Ranking 4 shapes of H₆⁵⁺

Shape I: Sites 1–6 are fixed at (0,1,1), (1,0,1), (1,1,0), (1,1,2), (1,2,3) and (2,1,3), in units of 2.2/√2.
Shape II: Sites 1–6 are fixed at (0,0,0), (0,1,1), (1,0,1), (1,1,0), (1,1,2) and (2,2,2), in units of 2.2/√2.
Shape III: Sites 1–6 are fixed at (0,1,0), (0,1,2), (0,2,1), (1,0,0), (1,1,1) and (2,2,1), in units of 2.2/√2.
Shape IV: Sites 1–6 are fixed at (0,0,0), (0,0,2), (1,0,1), (1,1,0), (1,2,1) and (2,1,1), in units of 2.2/√2.
Each site holds a proton. An electron in ℝ³ has H = −½Δ − Σ Zᵢ/rᵢ in atomic units, Zᵢ being the 6 charges and rᵢ its distances to them. How do I, II, III and IV rank by the ground energy E, and by E + U with the nuclear repulsion U?

Bounds are rounded outwards (lower ones down, upper ones up). Differences and the percentage come from the printed bounds.

First, each one's point group, its repulsion, and the upper bound from an atomic orbital exp(−Zᵢrᵢ) on the best site:
I (Cs): U = 8/2.2 + 1/√9.68 + 2/√14.52 + 2/4.4 + 2/√24.2 is in [5.343742, 5.343743]. Site 4 feels the potential 4/2.2 + 1/3.11 ≈ 2.14, and gives E ≤ −2.56.
II (Cs): U = 9/2.2 + 1/√9.68 + 4/√14.52 + 1/√29.04 is in [5.647616, 5.647617]. Site 2 feels the potential 4/2.2 + 1/3.81 ≈ 2.08, and gives E ≤ −2.50.
III (C₁): U = 8/2.2 + 2/√9.68 + 5/√14.52 is in [5.591347, 5.591348]. Site 5 feels the potential 5/2.2 ≈ 2.27, and gives E ≤ −2.68.
IV (C₁): U = 8/2.2 + 2/√9.68 + 5/√14.52 is in [5.591347, 5.591348]. Site 3 feels the potential 4/2.2 + 1/3.11 ≈ 2.14, and gives E ≤ −2.56.

By Lieb's monotonicity theorem, E can't fall if none of the 15 distances shrinks. No matching of equal nuclei does that for any two of I, II, III and IV.

Write E = −k²/2. Relative to −½Δ + k²/2, each k/rᵢ has the eigenvalue 1/n on the nth shell of Sturmians (hydrogen orbitals with exponent k) about its site. Raising these to 1/(N+1) past shell N can only strengthen the attraction, and dropping them only weaken it, so finite matrices enclose E (Birman–Schwinger). The table has these enclosures, and how many of the 6 pairs they order.
N | I | II | III | IV | by E | by E+U | time
2 | [−3.69, −1.65] | [−3.72, −1.81] | [−3.70, −1.75] | [−3.70, −1.74] | 0 | 0 | 0.2 s
4 | [−2.81, −2.44] | [−2.96, −2.64] | [−2.93, −2.67] | [−2.91, −2.63] | 0 | 0 | 0.2 s
6 | [−2.735, −2.673] | [−2.896, −2.835] | [−2.884, −2.848] | [−2.857, −2.816] | 3 | 4 | 0.5 s
8 | [−2.725, −2.703] | [−2.887, −2.868] | [−2.876, −2.859] | [−2.849, −2.831] | 5 | 6 | 2.6 s

N = 8 leaves open II/III in E. The ground state is invariant under its point group, and the same shells give a floor ρ under the second invariant level. So an invariant Gaussian trial function with variance σ² has Temple's E ≥ ⟨H⟩ − σ²/(ρ − ⟨H⟩).
II: 441 functions (25 s) give E ≤ ⟨H⟩ ≤ −2.8796895 and σ² ≤ 3.27×10⁻⁵; with ρ = −2.39, E(II) ≥ −2.8796895 − 3.27×10⁻⁵/0.4896895 ≥ −2.879757.
III: 678 functions (28 s) give E ≤ ⟨H⟩ ≤ −2.8692764 and σ² ≤ 3.67×10⁻⁵; with ρ = −2.33, E(III) ≥ −2.8692764 − 3.67×10⁻⁵/0.5392764 ≥ −2.869345.

With the best bounds above, the differences in E are III − II in [0.01034, 0.01049], IV − III in [0.020, 0.039] and I − IV in [0.106, 0.146]. So II < III < IV < I. The widest enclosure is 14% of the least difference between II and I, 0.1546895. The single orbitals wrongly put I below II, III below II and IV below II. The differences in E + U are III − I in [0.081, 0.104], IV − III in [0.020, 0.039] and II − IV in [0.007, 0.026]. So I < III < IV < II.